When does a star of 3 + 3 + 1 relativistic bosons with masses 1, 2 and 6 collapse?

In the 3D continuum, H = Σ √(pᵢ² + mᵢ²) − GΣ mᵢmⱼ/rᵢⱼ, with ħ = c = 1. The bosons are 3 of mass 1 (A), 3 of mass 2 (B) and 1 of mass 6 (C). Bound G*, the coupling beyond which H has no lower bound.

Final and intermediate bounds are rounded outwards (lower ones down, upper ones up), with each t rounded up. Gaps come from the printed bounds.

1. Sharing out the pairs. By Kato's inequality, √(p² + m²) ≥ |p| ≥ 2/(πr) about any point. Split each pair's attraction between its two ends, and call a particle's total its load. Then H ≥ 0 if G times every load is at most 2/π. In units of G, the strengths total 3 for AA, 12 for BB, 18 for AB, 18 for AC and 36 for BC.
Split evenly, each A carries (3 + 0.5·18 + 0.5·18)/3 = 7, B carries (12 + 0.5·18 + 0.5·36)/3 = 13 and C carries (0.5·18 + 0.5·36) = 27. So G* ≥ 2/(π·27) ≥ 0.02357.
If A takes 0.9 of AB, A takes all of AC and B takes 0.65 of BC, each A carries (3 + 0.9·18 + 18)/3 = 12.4, B carries (12 + 0.1·18 + 0.65·36)/3 = 12.4 and C carries (0.35·36) = 12.6. So G* ≥ 2/(π·12.6) ≥ 0.05052.

2. A collapsing state. √(p² + m²) ≤ |p| + m, and e^(−ar) has ⟨|p|⟩ = 8a/(3π). Clouds from e^(−ar) and e^(−br) have ⟨1/r₁₂⟩ = ab(a² + 3ab + b²)/(a + b)³, which is 5a/8 at a = b. Put A in e^(−λr), B in e^(−2λr) and C in e^(−3λr). The kinetic energy is at most the rest mass plus 96λ/(3π). The attraction is Gλ times 3·5·1/8 + 12·5·2/8 + 18·2·(1² + 3·2 + 2²)/3³ + 18·3·(1² + 3·3 + 3²)/4³ + 36·2·3·(2² + 3·2·3 + 3²)/5³ ≥ 101.14. If that wins, ⟨H⟩ → −∞ as λ grows, so G* ≤ 96/(3π·101.14) ≤ 0.10072.

Result: 0.05052 ≤ G* ≤ 0.10072. Relative to the upper bound, 0.10072, the gaps are 76.6% (even split) and 49.8% (tuned split).

Below collapse, use √(p² + m²) ≥ t|p| + m√(1 − t²) with t ≥ πG·load/2, so that t|p| cancels each load. From above, ⟨√(p² + m²)⟩ ≤ √(⟨p²⟩ + m²). At G = 0.03, t = 0.585, 0.585, 0.594 puts the lowest energy above 3·√(1 − 0.585²) + 6·√(1 − 0.585²) + 6·√(1 − 0.594²) ≥ 12.126. Step 2's state at λ = 0.3 puts it below 3·√(0.3² + 1²) + 3·√(0.6² + 2²) + √(0.9² + 6²) − 0.03·0.3·101.14 ≤ 14.554, against the rest mass 15.

Second case. The bosons are 3 of mass 1 (A), 3 of mass 3 (B) and 1 of mass 10 (C).

1. Sharing out the pairs. In units of G, the strengths total 3 for AA, 27 for BB, 27 for AB, 30 for AC and 90 for BC.
Split evenly, each A carries (3 + 0.5·27 + 0.5·30)/3 = 10.5, B carries (27 + 0.5·27 + 0.5·90)/3 = 28.5 and C carries (0.5·30 + 0.5·90) = 60. So G* ≥ 2/(π·60) ≥ 0.01061.
If A takes all of AB, A takes all of AC and B takes 0.68 of BC, each A carries (3 + 27 + 30)/3 = 20, B carries (27 + 0.68·90)/3 = 29.4 and C carries (0.32·90) = 28.8. So G* ≥ 2/(π·29.4) ≥ 0.02165.

2. A collapsing state. Put A in e^(−λr), B in e^(−6λr) and C in e^(−8λr). The kinetic energy is at most the rest mass plus 232λ/(3π). The attraction is Gλ times 3·5·1/8 + 27·5·6/8 + 27·6·(1² + 3·6 + 6²)/7³ + 30·8·(1² + 3·8 + 8²)/9³ + 90·6·8·(6² + 3·6·8 + 8²)/14³ ≥ 542.54. If that wins, ⟨H⟩ → −∞ as λ grows, so G* ≤ 232/(3π·542.54) ≤ 0.04538.

Result: 0.02165 ≤ G* ≤ 0.04538. Relative to the upper bound, 0.04538, the gaps are 76.6% (even split) and 52.3% (tuned split).

At G = 0.01, t = 0.315, 0.462, 0.453 puts the lowest energy above 3·√(1 − 0.315²) + 9·√(1 − 0.462²) + 10·√(1 − 0.453²) ≥ 19.744. Step 2's state at λ = 0.12 puts it below 3·√(0.12² + 1²) + 3·√(0.72² + 3²) + √(0.96² + 10²) − 0.01·0.12·542.54 ≤ 21.673, against the rest mass 22.

Third case. The bosons are 3 of mass 2 (A), 3 of mass 3 (B) and 1 of mass 4 (C).

1. Sharing out the pairs. In units of G, the strengths total 12 for AA, 27 for BB, 54 for AB, 24 for AC and 36 for BC.
Split evenly, each A carries (12 + 0.5·54 + 0.5·24)/3 = 17, B carries (27 + 0.5·54 + 0.5·36)/3 = 24 and C carries (0.5·24 + 0.5·36) = 30. So G* ≥ 2/(π·30) ≥ 0.02122.
If A takes 0.55 of AB, A takes all of AC and B takes 0.39 of BC, each A carries (12 + 0.55·54 + 24)/3 = 21.9, B carries (27 + 0.45·54 + 0.39·36)/3 = 21.78 and C carries (0.61·36) = 21.96. So G* ≥ 2/(π·21.96) ≥ 0.02898.

2. A collapsing state. Put A in e^(−4λr), B in e^(−5λr) and C in e^(−6λr). The kinetic energy is at most the rest mass plus 264λ/(3π). The attraction is Gλ times 12·5·4/8 + 27·5·5/8 + 54·4·5·(4² + 3·4·5 + 5²)/9³ + 24·4·6·(4² + 3·4·6 + 6²)/10³ + 36·5·6·(5² + 3·5·6 + 6²)/11³ ≥ 457.95. If that wins, ⟨H⟩ → −∞ as λ grows, so G* ≤ 264/(3π·457.95) ≤ 0.06117.

Result: 0.02898 ≤ G* ≤ 0.06117. Relative to the upper bound, 0.06117, the gaps are 65.3% (even split) and 52.6% (tuned split).

At G = 0.02, t = 0.689, 0.685, 0.690 puts the lowest energy above 6·√(1 − 0.689²) + 9·√(1 − 0.685²) + 4·√(1 − 0.690²) ≥ 13.800. Step 2's state at λ = 0.16 puts it below 3·√(0.64² + 2²) + 3·√(0.8² + 3²) + √(0.96² + 4²) − 0.02·0.16·457.95 ≤ 18.263, against the rest mass 19.